Ground-state phase diagram of the Ising model on the square-octagon lattice

The infinite square-octagon lattice consists of the integer points (x, y) with exactly one coordinate divisible by 3, with metric R² = x² + y². Each site has a spin σ = ±1, and H = Σ J σᵢσⱼ, counting each pair once, with couplings labelled by symmetry class.

class | R² | example | pairs per site
1 | 1 | (1,0) to (2,0) | 1/2
2 | 2 | (1,0) to (0,1) | 1
3 | 4 | (−1,0) to (1,0) | 1/2
5 | 8 | (2,0) to (0,2) | 1

Bound the ground-state energy per site, E₀, for all real J₁, J₂, J₃ and J₅.

With spatial averages C = ⟨σᵢσⱼ⟩, the energy per site is E = (1/2)J₁C₁ + J₂C₂ + (1/2)J₃C₃ + J₅C₅. An inequality that holds in every state of a small cluster can be averaged over all the cluster's symmetry images. That makes it a linear constraint on these moments in any configuration, periodic or not. Below, a, b, c, … are the values on a cluster's sites, in order, and brackets give the classes of their pairs.

On the right triangle a (−1,0), b (1,0), c (0,1) [ac, bc in class 2; ab in 3], ⟨(a+b−c)²⟩ = 3 − 4C₂ + 2C₃ ≥ 1, as the sum is odd, so L₁ = 1 − 2C₂ + C₃ ≥ 0.
On the sites of L₁, (a+b+c)² ≥ 1 gives L₂ = 1 + 2C₂ + C₃ ≥ 0.
On the 4-site cluster a (2,0), b (1,0), c (0,1), d (0,2) [ab, cd in 1; bc in 2; da in 5], one of a = b, b = c, c = d, d ≠ a must fail. Their failure rates obey 2(1 − C₁)/2 + (1 − C₂)/2 + (1 + C₅)/2 ≥ 1, or L₃ = 2 − 2C₁ − C₂ + C₅ ≥ 0.
On a (1,0), b (2,0), c (0,2), d (0,1) [ab, cd in 1; da in 2; bc in 5], one of a = b, b = c, c = d, d ≠ a must fail. Their failure rates obey 2(1 − C₁)/2 + (1 − C₅)/2 + (1 + C₂)/2 ≥ 1, or L₄ = 2 − 2C₁ + C₂ − C₅ ≥ 0.
On a (1,0), b (0,1), c (0,2), d (2,0) [bc, da in 1; ab in 2; cd in 5], one of a = b, b ≠ c, c ≠ d, d ≠ a must fail. Their failure rates obey (1 − C₂)/2 + 2(1 + C₁)/2 + (1 + C₅)/2 ≥ 1, or L₅ = 2 + 2C₁ − C₂ + C₅ ≥ 0.
On a (2,0), b (0,2), c (0,1), d (1,0) [bc, da in 1; cd in 2; ab in 5], one of a = b, b ≠ c, c ≠ d, d ≠ a must fail. Their failure rates obey (1 − C₅)/2 + 2(1 + C₁)/2 + (1 + C₂)/2 ≥ 1, or L₆ = 2 + 2C₁ + C₂ − C₅ ≥ 0.
On a (1,0), b (2,0), c (0,2), d (−2,0), e (−1,0) [ab, de in 1; ea in 3; bc, cd in 5], one of a = b, b = c, c = d, d = e, e ≠ a must fail. Their failure rates obey 2(1 − C₁)/2 + 2(1 − C₅)/2 + (1 + C₃)/2 ≥ 1, or L₇ = 3 − 2C₁ + C₃ − 2C₅ ≥ 0.
On the sites of L₇, one of a = b, b ≠ c, c ≠ d, d = e, e ≠ a must fail. Their failure rates obey 2(1 − C₁)/2 + 2(1 + C₅)/2 + (1 + C₃)/2 ≥ 1, or L₈ = 3 − 2C₁ + C₃ + 2C₅ ≥ 0.
On a (−2,0), b (0,2), c (2,0), d (1,0), e (−1,0) [cd, ea in 1; de in 3; ab, bc in 5], one of a = b, b = c, c ≠ d, d ≠ e, e ≠ a must fail. Their failure rates obey 2(1 − C₅)/2 + 2(1 + C₁)/2 + (1 + C₃)/2 ≥ 1, or L₉ = 3 + 2C₁ + C₃ − 2C₅ ≥ 0.
On the sites of L₇, one of a ≠ b, b ≠ c, c ≠ d, d ≠ e, e ≠ a must fail. Their failure rates obey 2(1 + C₁)/2 + 2(1 + C₅)/2 + (1 + C₃)/2 ≥ 1, or L₁₀ = 3 + 2C₁ + C₃ + 2C₅ ≥ 0.
On a (0,−1), b (−1,0), c (1,0), d (2,0), e (0,1), f (0,2), add these lines, whose means follow the arrows:
  −2(cd + ef) → −4C₁
  −(ab + ac + be + ce) → −4C₂
  ae + bc → 2C₃
  4df → 4C₅
  ad + bf − (cf + de) → 0, in a further class 4, with R² = 5
Over 2⁶ states the least sum is −6, so L₁₁ = 3 − 2C₁ − 2C₂ + C₃ + 2C₅ ≥ 0.
On the sites of L₁₁, add:
  −2(cd + ef) → −4C₁
  ab + ac + be + ce → 4C₂
  ae + bc → 2C₃
  −4df → −4C₅
  cf + de − (ad + bf) → 0, in class 4
Over 2⁶ states the least sum is −6, so L₁₂ = 3 − 2C₁ + 2C₂ + C₃ − 2C₅ ≥ 0.
On the sites of L₁₁, add:
  2(cd + ef) → 4C₁
  −(ab + ac + be + ce) → −4C₂
  ae + bc → 2C₃
  4df → 4C₅
  cf + de − (ad + bf) → 0, in class 4
Over 2⁶ states the least sum is −6, so L₁₃ = 3 + 2C₁ − 2C₂ + C₃ + 2C₅ ≥ 0.
On the sites of L₁₁, add:
  2(cd + ef) → 4C₁
  ab + ac + be + ce → 4C₂
  ae + bc → 2C₃
  −4df → −4C₅
  ad + bf − (cf + de) → 0, in class 4
Over 2⁶ states the least sum is −6, so L₁₄ = 3 + 2C₁ + 2C₂ + C₃ − 2C₅ ≥ 0.

These, with the obvious 1 − C₃ ≥ 0, 1 + C₅ ≥ 0 and 1 − C₅ ≥ 0, enclose a polytope with 14 vertices. As E is linear, its least value at a vertex bounds E₀ from below.

vertex | k with Lₖ = 0 | C₁ | C₂ | C₃ | C₅ | E
I | 1, 3, 4, 7 | 1 | 1 | 1 | 1 | (J₁ + 2J₂ + J₃ + 2J₅)/2
II | 2, 3, 4, 8 | 1 | −1 | 1 | −1 | (J₁ − 2J₂ + J₃ − 2J₅)/2
III | 1, 2, 5, 6, 9, 10, 13, 14 | −1 | 0 | −1 | 0 | (−J₁ − J₃)/2
IV | 1, 2, 3, 4, 7, 8, 11, 12 | 1 | 0 | −1 | 0 | (J₁ − J₃)/2
V | 1, 3, 5, 11, 13 | 0 | 1 | 1 | −1 | (2J₂ + J₃ − 2J₅)/2
VI | 2, 4, 6, 12, 14 | 0 | −1 | 1 | 1 | (J₃ + 2J₅ − 2J₂)/2
VII | 1, 5, 6, 9 | −1 | 1 | 1 | 1 | (2J₂ + J₃ + 2J₅ − J₁)/2
VIII | 2, 5, 6, 10 | −1 | −1 | 1 | −1 | (J₃ − J₁ − 2J₂ − 2J₅)/2
IX | 4, 7, 12 | 1/2 | 0 | 0 | 1 | (J₁ + 4J₅)/4
X | 3, 8, 11 | 1/2 | 0 | 0 | −1 | (J₁ − 4J₅)/4
XI | 1, 2, 7, 9, 12, 14 | 0 | 0 | −1 | 1 | (2J₅ − J₃)/2
XII | 1, 2, 8, 10, 11, 13 | 0 | 0 | −1 | −1 | (−J₃ − 2J₅)/2
XIII | 6, 9, 14 | −1/2 | 0 | 0 | 1 | (4J₅ − J₁)/4
XIV | 5, 10, 13 | −1/2 | 0 | 0 | −1 | (−J₁ − 4J₅)/4

Periodic structures realize these:
I: σ = +1 everywhere.
II: σ = −1 only where x ≡ 1, 2 mod 3 (4-site cell).
III: σ = −1 only where x + y ≡ 1 mod 3 (4-site cell).
IV: σ = −1 only where x − y ≡ 1, 2 mod 6 (8-site cell).
V: σ = −1 only where y ≡ 0, 1, 5 mod 6 (8-site cell).
VI: σ = −1 only where y ≡ 0 mod 2 (8-site cell).
VII: σ = −1 only where x + y ≡ 0 mod 2 (8-site cell).
VIII: σ = −1 only where 3x + y ≡ 0, 1, 5 mod 6 (8-site cell).
IX: σ = −1 only where y ≡ 0, 1, 2, 3, 5, 10 mod 12 (16-site cell).
X: σ = −1 only where y ≡ 0, 1 mod 4 (16-site cell).
XI: σ = −1 only where x − y ≡ 0, 1 mod 4 (16-site cell).
XII: σ = −1 only where 3x + y ≡ 0, 1, 2, 3, 5, 10 mod 12 (16-site cell).
XIII: σ = −1 only where 2x + 3y ≡ 0, 1, 2, 3, 5, 10 mod 12 (16-site cell).
XIV: σ = −1 only where 2x + y ≡ 0, 1 mod 4 (16-site cell).

As all 14 are realized, the bound is always exact. A realized vertex is a ground state wherever no adjacent vertex (in brackets) is lower, for example:
XII: J₁ + 2J₃ ≥ 2J₂ (II), 2J₅ ≥ J₁ (III), J₁ + 2J₅ ≥ 0 (IV), J₂ + J₃ ≥ 0 (V), 2J₃ ≥ J₁ + 2J₂ (VIII), J₁ + 2J₃ ≥ 0 (X), 2J₃ ≥ J₁ (XIV).
XIII: J₁ + 2J₃ + 4J₅ ≤ 0 (III), J₁ + 2J₃ ≥ 4J₂ (VI), 4J₂ + 2J₃ ≥ J₁ (VII), J₁ ≥ 2J₃ (XI).
XIV: 4J₅ ≥ J₁ + 2J₃ (III), J₁ + 4J₂ + 2J₃ ≥ 0 (V), 2J₃ ≥ J₁ + 4J₂ (VIII), J₁ ≥ 2J₃ (XII).

The last table starts from the box in which each moment has its own range, and admits the Lₖ by cluster size. It counts the region's vertices and those that a structure realizes. The searches whose results were kept took 0.4 s.

inequalities | vertices | realized | relative volume
none | 16 | 4 | 2.91
up to 3 sites | 12 | 4 | 1.45
up to 4 sites | 12 | 8 | 1.03
up to 5 sites | 14 | 10 | 1.01
up to 6 sites | 14 | 14 | 1.00